Stark shift of N-ethylformamide at 60 kV/cm

Treat N-ethylformamide (SMILES CCNC=O), with the dihedrals C–C–N–C near 110° and O–C–N–C near 0°, as a rigid rotor with principal axes a, b and c, ignoring nuclear spin and any torsion or inversion (whose tunnelling can average away a component of a real dipole). Its calculated dipole (B3LYP/def2-SVPD) is 2.77 D along the a axis, 2.86 D along the b axis and 0.22 D along the c axis. With no angular momentum about the field, a state is a function of the field's direction n = (x, y, z) in the frame (a, b, c). In GHz, with its rounded rotational constants, a coupling of 0.5034 per D·kV/cm and L = −i n×∇ on the unit sphere,

H = 12.2 L_x² + 2.95 L_y² + 2.69 L_z² − 83.7x − 86.4y − 6.6z.

Bound its lowest eigenvalue E, and how well 60 kV/cm orients the dipole. All claims are about this model, not about experiment.

Bounds, including derived ones and any figure marked "at least", are rounded outwards (lower ones down, upper ones up), and the field term's minimum is rounded down. Gaps and percentages come from the printed bounds.

The field term alone gives E ≥ −120.475. To use the kinetic energy, take Barta's bound E ≥ min Hψ/ψ with ψ = exp(k·n). The linear part of this local energy is (5.64k_x − 83.7)x + (14.89k_y − 86.4)y + (15.15k_z − 6.6)z, and the rest is −12.2(n×k)_x² − 2.95(n×k)_y² − 2.69(n×k)_z². Cancelling the linear part, with k ≈ (14.8, 5.8, 0.436), proves E ≥ −1063, worse than before. The better choice k = (2.3, 1.75, 0.133) has

Hψ/ψ ≈ −70.728x − 60.343y − 4.585z − 8.29x² + 21.655xy + 1.805xz − 14.446y² + 5.679yz − 52.968z².

Add 53.2(x² + y² + z² − 1), which is zero, and complete the squares:

44.91(x + 0.2411y + 0.02009z − 0.7874)² + 36.14(y + 0.07254z − 0.5989)² + 0.02366(z − 0.4946)² − 94.016.

Done in exact fractions, this gives E ≥ −94.02.

From above, k = (2.8, 2.2, 0.2) has |⟨n⟩| = coth 2|k| − 1/(2|k|) = 0.859808, with |k| = 3.56651, and energy (0.859808/3.56651)(2.82·2.8² + 7.445·2.2² + 7.575·0.2² − 83.7·2.8 − 86.4·2.2 − 6.6·0.2). Hence E ≤ −88.55.

For a convergent ladder, keep the spherical harmonics up to J, and within the rest replace the field term by its minimum, about −120.475. That lowers H and leaves only shell J + 1 coupled; higher shells lie above 2.69(J + 2)(J + 3) − 120.475. At J = 0 the coupled levels solve E = −83.7²/[3(−114.8 − E)] − 86.4²/[3(−105.6 − E)] − 6.6²/[3(−105.3 − E)], and the bound is the least of all these.

J | lower | Ritz (upper) | gap/|E| | time
0 | −145 | 0 | 163% | 4 ms
1 | −132 | −64 | 76% | 4 ms
2 | −114 | −82 | 36% | 7 ms
3 | −95.5 | −87.7 | 8.8% | 5 ms
4 | −89.40 | −88.82 | 0.65% | 7 ms
5 | −89.007 | −88.971 | 0.040% | 9 ms
6 | −88.9875 | −88.9855 | 0.0022% | 8 ms
7 | −88.986606 | −88.986528 | 8.8×10⁻⁵% | 10 ms
8 | −88.986577 | −88.986574 | 3.4×10⁻⁶% | 10 ms

So the exponentials miss E by 5.7% from below and 0.49% from above, and the ladder passes them at J = 4 and J = 4. Second-order perturbation theory, −(83.7²/5.64 + 86.4²/14.89 + 6.6²/15.15)/3 = −582, is too low by at least 490. Harmonic libration about the field, with quanta 25.47 and 43.17, gives half their sum less 120.475, or −86.16, too high by at least 2.8. Taken alone, the dipole along a gives [−63.411, −63.410], the dipole along b gives [−55.450, −55.449] and the dipole along c gives [−0.92168, −0.92167]; their sum is too low by at least 30.

E is concave in the field, and its slope against the relative field is −√(83.7² + 86.4² + 6.6²)⟨cos⟩, for the angle between dipole and field. At 59.4 and 60.6 kV/cm it is at least −87.95465 and −90.01938, against at most −88.98657 midway. So (−87.95465 + 88.98657)/0.01 ≤ √(83.7² + 86.4² + 6.6²)⟨cos⟩ ≤ (−88.98657 + 90.01938)/0.01, and for N-ethylformamide ⟨cos⟩ lies in [0.85654, 0.85729]. The last Ritz state has ⟨n⟩ = (0.67, 0.543, 0.041), uncertified, for a dipole along (0.695, 0.717, 0.055). The next eigenvalue of this H, 5.64 above E without a field, lies in [−62.78961, −62.78953] by the last row's matrices, which is 26.1969 to 26.1971 above it.

Gaps and ratios use the printed bounds unless stated. Intermediate decimals and uncertified values are each rounded from full precision. The comparisons with E use the table's best bounds, which are tighter than the worked exponentials'.